24 particles with the Coulomb repulsion 1/r in a periodic 3D cell

24 identical classical particles lie in a periodic cell of volume 24, which is a 2 : 2 : 1 box. They and their images interact by v(r) = 1/r, in a uniform neutralizing background. Enclose e₀, the least value of the energy per particle e.

Bounds are rounded outwards (lower ones down, upper ones up). Gaps come from the printed bounds.

The edges are 3.634, 3.634, 1.817, and the wave exp(2πik·x) with indices (n₁ n₂ n₃) has k² = q/13.208, where q = n₁² + n₂² + 4n₃². Take Ewald's split v = s + w with s = erfc(√π r)/r, and let a hat denote the Fourier transform. Then e = b + ½ Σ s(r) + ½ Σ m ŵ(k). The first sum is over a particle's partners and images, averaged over particles, and the second over k ≠ 0, with m = |Σ exp(2πik·x)|²/576. The constant is b = [−ŝ(0) − w(0)]/2 = −1.5. Both sums are nonnegative, and a particle's own images give 2.89×10⁻⁶, so e₀ ≥ −1.5000.

A Bravais lattice fits if its reciprocal basis has integer indices with determinant ±24. The best found are:
basis | q | first three r (partners) | ½ Σ s | ½ Σ m ŵ | e, at most
(0 0 2) (2 3 1) (2 −3 1) | 16, 17, 17 | 1.092 (8), 1.211 (2), 1.285 (4) | 0.0267 | 0.0292 | −1.4441
(1 −3 −1) (1 0 2) (4 0 0) | 14, 17, 16 | 1.041 (2), 1.092 (4), 1.146 (2) | 0.0280 | 0.0311 | −1.4409
(1 −3 1) (3 −1 −1) (1 1 2) | 14, 14, 18 | 1.049 (2), 1.113 (8), 1.285 (2) | 0.02832 | 0.03222 | −1.4394
(0 3 1) (2 −3 1) (2 3 −1) | 13, 17, 17 | 1.06 (4), 1.092 (4), 1.211 (2) | 0.02919 | 0.03313 | −1.4376
None of 304 numerical descents beats the first.

Following Delsarte and Yudin, move a function g(x) = Σ g_k cos(2πk·x)/24 from the first sum to the second. Both stay nonnegative if g lies below s summed over images and g_k ≥ −ŵ(k), and the bound rises by [g₀ − g(0)]/2. Linear programs find g, and Taylor bounds on boxes prove the inequality. Gaps are relative to the 0.0559 between b and the upper bound. Unused waves have g_k = 0, so their ½ Σ m ŵ is dropped, which is listed for the best trial on the same scale. The relaxed (dual) optimum can give an unused wave an impossible m ≤ −0.002, and the first with k² < 5.5 is named.
q up to | waves | lower bound | gap | dropped | violated | seconds
4 | 14 | −1.4969 | 94% | 52% | m(1 0 1) = −0.32 | 0.1
9 | 70 | −1.4796 | 64% | 52% | m(3 1 0) = −0.27 | 0.2
16 | 124 | −1.4703 | 47% | 31% | m(3 3 0) = −0.10 | 0.4
32 | 376 | −1.4463 | 3.9% | under 0.1% | m(4 1 2) = −0.050 | 0.7
48 | 694 | −1.4453 | 2.1% | under 0.1% | m(5 5 1) = −0.066 | 2.2
64 | 1036 | −1.4452 | 2.0% | under 0.1% | m(5 2 3) = −0.070 | 3.1
So −1.4452 ≤ e₀ ≤ −1.4441.

Some waves of the best certificate, with m averaged over those related by symmetry (uncertified; 0 means zero within the solvers' tolerance):
indices | number | q | k | ŵ | ŵ + g_k | m, relaxed | m, trial
(1 0 0) | 4 | 1 | 0.275 | 3.31 | 3.33 | 0 | 0
(1 1 0) | 4 | 2 | 0.389 | 1.31 | 1.31 | 0 | 0
(0 0 1) | 2 | 4 | 0.550 | 0.406 | 0.392 | 0 | 0
(2 1 1) | 16 | 9 | 0.825 | 0.0549 | 0.0345 | 0 | 0
(3 0 0) | 4 | 9 | 0.825 | 0.0549 | 0.0374 | 0 | 0
(3 1 0) | 8 | 10 | 0.870 | 0.0390 | 0.0228 | 0 | 0
(2 2 1) | 8 | 12 | 0.953 | 0.0202 | 0.0050 | 0 | 0
(3 0 1) | 8 | 13 | 0.992 | 0.0147 | 0.0019 | 0 | 0
(3 2 0) | 8 | 13 | 0.992 | 0.0147 | 0.0023 | 0 | 0
(3 1 1) | 16 | 14 | 1.030 | 0.0107 | 0 | 0.057 | 0
(0 0 2) | 2 | 16 | 1.101 | 0.00584 | 0 | 0.45 | 1
(4 0 0) | 4 | 16 | 1.101 | 0.00584 | 0 | 0.31 | 0.50
(1 0 2) | 8 | 17 | 1.135 | 0.00434 | 0.00047 | 0 | 0
(3 2 1) | 16 | 17 | 1.135 | 0.00434 | 0 | 0.36 | 0.50
(4 1 0) | 8 | 17 | 1.135 | 0.00434 | 0 | 0.048 | 0
(1 1 2) | 8 | 18 | 1.167 | 0.00323 | 0 | 0.12 | 0
(3 3 0) | 4 | 18 | 1.167 | 0.00323 | 0 | 0.088 | 0
(2 0 2) | 8 | 20 | 1.231 | 0.00181 | 0.00027 | 0 | 0
(4 0 1) | 8 | 20 | 1.231 | 0.00181 | 0 | 0.15 | 0
(4 2 0) | 8 | 20 | 1.231 | 0.00181 | 0.00012 | 0 | 0
Over all waves, and from unrounded values, the trial's ½ Σ (ŵ + g_k) m is under 1% of the gap, and its pairs' s − g is the rest.

The infinite bcc crystal has e = −1.4442. That lies within the enclosure, so no frustration is proved.